Bose–Hubbard model on the stacked honeycomb lattice at fixed chemical potential: moment bootstrap

Each site of the infinite stacked honeycomb lattice (honeycomb layers directly above one another) holds any number of bosons, n = b†b. A site has 3 in-plane bonds and 2 interlayer bonds.
H = −Σ_in-plane (b_i†b_j + h.c.) − ½ Σ_interlayer (b_i†b_j + h.c.) + (3/2) Σ n_i(n_i − 1) − ½ Σ n_i.
Bound e, the lowest energy per site over all particle numbers.

Bounds and proved ranges are rounded outwards (lower ends down, upper ends up). Gaps come from the rounded bounds.

For a first lower bound, dropping (b_i − b_j)†(b_i − b_j) ≥ 0 from every bond leaves (3/2)n(n − 1) − (9/2)n on each site. For n = 0, 1, 2, … this convex function starts 0, −9/2, −6, −9/2, 0, so e ≥ −6.

Trial states give the upper bounds −4.072 from a mean-field product with ⟨n⟩ = 1.73 and |⟨b⟩| = 1.27; −4.098 from a product of clusters of 4 sites.

The bootstrap works with the moments of a large periodic lattice's ground state, which stays a ground state when averaged over the space group, complex conjugation and the global phase. Let 1 be a neighbour of site 0 across an in-plane bond and 2 be a neighbour across an interlayer bond, and average over the choices. Then
e = −½⟨n⟩ + (3/2)⟨b†²b²⟩ − 3⟨b₀†b₁⟩ − ⟨b₀†b₂⟩.
Minimizing this under constraints that the ground state obeys gives a lower bound. For any operators O, the matrix ⟨O†O′⟩ is positive (positivity), and ⟨[H, O]⟩ = 0 (stationarity). As no O can lower the energy, the matrix G(O, O′) = ½⟨O†[H, O′] + O′†[H, O]⟩ is positive too (stability). For example,
G(b, b) = ½⟨n⟩ − 3⟨b†²b²⟩ + 3⟨b₀†b₁⟩ + ⟨b₀†b₂⟩
G(b†, b†) = −1/2 + (11/2)⟨n⟩ + 3⟨b†²b²⟩ − 3⟨b₀†b₁⟩ − ⟨b₀†b₂⟩
G(n, n) = 3⟨b₀†b₁⟩ + ⟨b₀†b₂⟩
G(b², b²) = −2⟨b†²b²⟩ − 6⟨b†³b³⟩ + 6⟨b₀†²b₀b₁⟩ + 2⟨b₀†²b₀b₂⟩
G(b†b², b†b²) = −(5/2)⟨b†²b²⟩ − (17/2)⟨b†³b³⟩ − 3⟨b†⁴b⁴⟩ + 6⟨b₀†²b₀b₁⟩ + 2⟨b₀†²b₀b₂⟩ + 3⟨b₀†³b₀²b₁⟩ + ⟨b₀†³b₀²b₂⟩
G(b†², b†²) = 4 + 44⟨n⟩ + 38⟨b†²b²⟩ + 6⟨b†³b³⟩ − 12⟨b₀†b₁⟩ − 4⟨b₀†b₂⟩ − 6⟨b₀†²b₀b₁⟩ − 2⟨b₀†²b₀b₂⟩
G(b, b†b²) = −(5/2)⟨b†²b²⟩ − 3⟨b†³b³⟩ + 3⟨b₀†²b₀b₁⟩ + ⟨b₀†²b₀b₂⟩

The first rung is positivity for the operators 1, b₀², b₀³, and b, b† and n on site 0 and its 5 neighbours. Later rungs add stationarity and stability, which grow with the moments in use, and these groups of operators with their adjoints (not counting any that the first rung has):
hops (10 operators): b_i†b_j, n_j on bonds at site 0
far (28 operators): b within two steps
cubics (52 operators): b_i, n_i b_i, n_i b_j, b_i†b_j² on the hops' bonds
pairs (21 operators): b_i², b_i b_j there
quartics (31 operators): b_i†²b_i², b_i†²b_i b_j, n_i n_j there
integers: ⟨O†(n₀ − m)(n₀ − m − 1)O′⟩ is positive, for m = 0…3 and O of degree 2 or less
Each dual certificate is checked in interval arithmetic. Its residual is controlled by a priori bounds ⟨b†ᵏbᵏ⟩ ≤ 2.5, 3.8, 6.5, 13, … for k = 1, 2, …, which follow from G(bᵏ, bᵏ) ≥ 0.

Each row keeps the earlier constraints. Where there was a choice, the first column shows the gap that each candidate would leave, and the best was taken. Gaps to −4.098 are relative to the size of the best trial state's hopping energy, which is 6.47.
gap if added | added | moments | largest matrix | e ≥ | gap | seconds (other candidates excluded)
– | first rung | 13 | 7 | −6.001 | 29% | 0.02
– | stationarity and stability | 23 | 7 | −6.001 | 29% | 0.02
hops 5.8%, far 29%, cubics 10%, pairs 29%, quartics 24%, integers 29% | hops | 105 | 17 | −4.476 | 5.8% | 0.07
far 5.8%, cubics 4.0%, pairs 5.0%, quartics 3.9%, integers 5.8% | quartics | 243 | 48 | −4.348 | 3.9% | 0.2
far 3.7%, cubics 3.4%, pairs 3.9%, integers 3.6% | cubics | 631 | 48 | −4.318 | 3.4% | 1
far 2.3%, pairs 3.4%, integers 3.4% | far | 869 | 48 | −4.249 | 2.3% | 3
pairs 2.3%, integers 2.3% | pairs | 869 | 48 | −4.249 | 2.3% | 3
– | integers | 869 | 48 | −4.249 | 2.3% | 3
The last rung has 88 stationarity equations. Its gap is 5.2% without stability, 4.0%* without quartics, 3.6% without cubics, 3.4% without hops, 3.4% without far, 2.4% without stationarity and still 2.3% without pairs or without integers. An asterisk means that the solver stalled short of the optimum, and the entry is the best that was certified with those constraints or some of them.

Some optimal moments of the first and last rungs follow. They are uncertified, and quantities at an optimum use their unrounded values. Extremizing a moment on the last rung, with the energy held below the best trial state's, proves a range for it. A dash marks a first-rung moment that isn't in e.
moment | first rung | last rung | proved range
⟨n⟩ | 2.00 | 1.75 | 1.66 to 1.83
⟨b†²b²⟩ | 2.00 | 2.16 | 1.93 to 2.36
⟨b₀†b₁⟩ | 2.00 | 1.66 | 1.54 to 1.72
⟨b₀†b₂⟩ | 2.00 | 1.64 | 1.41 to 1.71
⟨n₀n₁⟩ | – | 2.94 | 2.65 to 3.19
⟨b†³b³⟩ | – | 1.83 | 1.50 to 2.09
At the last optimum, G(b, b†b²)² ≤ G(b, b) G(b†b², b†b²) reads 1.27² ≤ 1.01 × 4.73. The density is strictly between 1 and 2, which excludes a Mott insulator of integer filling. In all, −4.249 ≤ e ≤ −4.098. Fitted to the last rung's moments, the operator A ≈ b₀ + 0.32n₀b₀ − 0.37 Σ_in-plane b_j − 0.13 Σ_interlayer b_j + 0.025n₀ Σ_in-plane b_j − 0.0044n₀ Σ_interlayer b_j − 0.036 Σ_in-plane n_j b_j − 0.013 Σ_interlayer n_j b_j has ⟨A†A⟩ = 0.0035 before rounding, against 1.8 for its first term alone, so its square is a nearly tight constraint.

With stationarity, stability, hops, quartics and cubics added, at other chemical potentials:
coefficient of Σ n | e ≥ | trial state's e | ⟨n⟩
1 | −2.06 | −1.88 | 1.03 to 1.33
1/4 | −3.09 | −2.89 | 1.31 to 1.60
−5/4 | −5.75 | −5.51 | 1.85 to 2.12
−2 | −7.37 | −7.11 | 2.11 to 2.38